7 to 42 fermions held together by a power-law potential in two dimensions

N identical fermions move in the two-dimensional continuum at zero total momentum, with H = Σpᵢ²/2m + Σv(rᵢⱼ) over all pairs and v(r) = √r. Units are ħ = m = 1. They have three spin states. Bound the bottom E of the spectrum when these hold 3 + 3 + 1, 4 + 4 + 3, 9 + 2 + 2 or 18 + 18 + 6 particles.

Bounds are rounded outwards (lower ones down, upper ones up), with each boson energy in the summary rounded up. Gaps come from the printed numbers.

Pairs. At zero total momentum H is the sum over pairs of ap² + v with a = 2/N (Hall–Post), so an even pair is above that operator's lowest even level, and an odd pair above its lowest odd one. Even pairs outnumber odd ones by at most Σ(column − row) over the Young diagram whose columns are the spin populations.
Stars. H is also half the sum, over each choice of a central particle, of the others moving independently around it in ap² + v with a = 1/(N − 1) (Lévy-Leblond). They must fill its levels by Pauli's rule. Let Fₙ be the sum of the lowest n states; labels such as 1p count the levels within a partial wave. A spin state with n particles then contributes [(N − n)Fₙ + nFₙ₋₁]/2.
Upper bounds come from determinants of oscillator orbitals, the lowest being exp(−r²/2s), filled in the order x, y, xx, xy, …. With Q quanta, their internal kinetic energy is (Q + (N − 1))/2s, and their potential energy is a sum of Talmi integrals Iₖ, the means of v in the densities r²ᵏ exp(−r²/2s). As v is concave in r², any tangent α + λr² lies above it, and that solvable problem bounds E from the same side (envelope theory).

N = 3 + 3 + 1. At a = 2/7 the even and odd levels are at least 1.179 and 1.623. The diagram gives −1, so at least 11 of the 21 pairs are odd, and E ≥ 10 × 1.179 + 11 × 1.623 ≥ 29.64. At a = 1/6 the lowest states are at or above 1.059 (1s) and 1.457 (1p ×2), so E ≥ 4 F₃ + 3 F₂ + 3 F₁ = 4 × 3.973 + 3 × 2.516 + 3 × 1.059 ≥ 26.61. The determinant has Q = 4 and ⟨H⟩ = 5/s + 9I₀ + 10I₁ + 2I₂. At s = 0.806, I₀, I₁, … ≈ 1.021, 1.277, 1.436, so ⟨H⟩ ≈ 6.203 + 24.831 and E ≤ 31.04. The tangent at r = 1.59 has α ≈ 0.9457 and λ ≈ 0.1247, so E ≤ 21α + 10√(14λ) ≤ 33.08.

N = 4 + 4 + 3. At a = 2/11 the even and odd levels are at least 1.077 and 1.483. The diagram gives −5, so at least 30 of the 55 pairs are odd, and E ≥ 25 × 1.077 + 30 × 1.483 ≥ 71.41. At a = 1/10 the lowest states are at or above 0.956 (1s), 1.316 (1p ×2) and 1.503 (2s), so E ≥ 7 F₄ + 8 F₃ + 1.5 F₂ = 7 × 5.091 + 8 × 3.588 + 1.5 × 2.272 ≥ 67.74. The determinant has Q = 10 and ⟨H⟩ = 10/s + (1257/64)I₀ + (403/16)I₁ + (75/32)I₂ + (99/16)I₃ + (105/64)I₄. At s = 0.627, I₀, I₁, … ≈ 0.9592, 1.199, 1.349, 1.461, 1.553, so ⟨H⟩ ≈ 15.95 + 63.79 and E ≤ 79.74. The tangent at r = 1.53 has α ≈ 0.9277 and λ ≈ 0.1321, so E ≤ 55α + 20√(22λ) ≤ 85.12.

N = 9 + 2 + 2. At a = 2/13 the even and odd levels are at least 1.042 and 1.434. The diagram gives −32, so at least 55 of the 78 pairs are odd, and E ≥ 23 × 1.042 + 55 × 1.434 ≥ 102.8. At a = 1/12 the lowest states are at or above 0.922 (1s), 1.269 (1p ×2), 1.449 (2s), 1.513 (1d ×2), 1.647 (2p ×2) and 1.710 (1f ×2), so E ≥ 2 F₉ + 4.5 F₈ + 11 F₂ + 2 F₁ = 2 × 12.939 + 4.5 × 11.229 + 11 × 2.191 + 2 × 0.922 ≥ 102.3. The determinant has Q = 19 and ⟨H⟩ = 15.5/s + (269/16)I₀ + (193/4)I₁ − 32I₂ + (237/4)I₃ − (529/16)I₄ + (75/4)I₅. At s = 0.639, I₀, I₁, … ≈ 0.9637, 1.205, 1.355, 1.468, 1.560, 1.638, so ⟨H⟩ ≈ 24.3 + 97.1 and E ≤ 121.4. The tangent at r = 1.76 has α ≈ 0.9950 and λ ≈ 0.1071, so E ≤ 78α + 31√(26λ) ≤ 129.4.

N = 18 + 18 + 6. At a = 1/21 the even and odd levels are at least 0.824 and 1.134. The diagram gives −291, so at least 576 of the 861 pairs are odd, and E ≥ 285 × 0.824 + 576 × 1.134 ≥ 888.0. At a = 1/41 the lowest states are at or above 0.721 (1s), 0.992 (1p ×2), 1.133 (2s), 1.184 (1d ×2), 1.288 (2p ×2), 1.337 (1f ×2), 1.393 (3s), 1.423 (2d ×2), 1.469 (1g ×2), 1.508 (3p ×2) and 1.542 (2f ×2), so E ≥ 24 F₁₈ + 18 F₁₇ + 18 F₆ + 3 F₅ = 24 × 23.191 + 18 × 21.649 + 18 × 6.206 + 3 × 5.022 ≥ 1073.0. The determinant has Q = 118 and ⟨H⟩ ≈ 79.5/s + 1323.19 s^(1/4). At s = 0.32, ⟨H⟩ ≈ 248.44 + 995.20 and E ≤ 1243.7. The tangent at r = 1.52 has α ≈ 0.924662 and λ ≈ 0.133406, so E ≤ 861α + 159√(84λ) ≤ 1328.4.

Summary. The first bound puts every pair in the even level. The gap is between the best lower bound and the upper one, relative to the trial state's kinetic energy.
N | no Pauli rule | parity | stars | upper bound | gap
3 + 3 + 1 | 24.75 | 29.64 | 26.61 | 31.04 | 23% (parity)
4 + 4 + 3 | 59.23 | 71.41 | 67.74 | 79.74 | 52% (parity)
9 + 2 + 2 | 81.2 | 102.8 | 102.3 | 121.4 | 77% (parity)
18 + 18 + 6 | 709.4 | 888.0 | 1073.0 | 1243.7 | 69% (stars)
Subtracting the energy of a Gaussian state of as many bosons proves that antisymmetry costs at least 29.64 − 24.93 = 4.71 for N = 7, 71.41 − 59.64 = 11.77 for N = 11, 102.8 − 81.8 = 21.0 for N = 13 and 1073.0 − 714.1 = 358.9 for N = 42.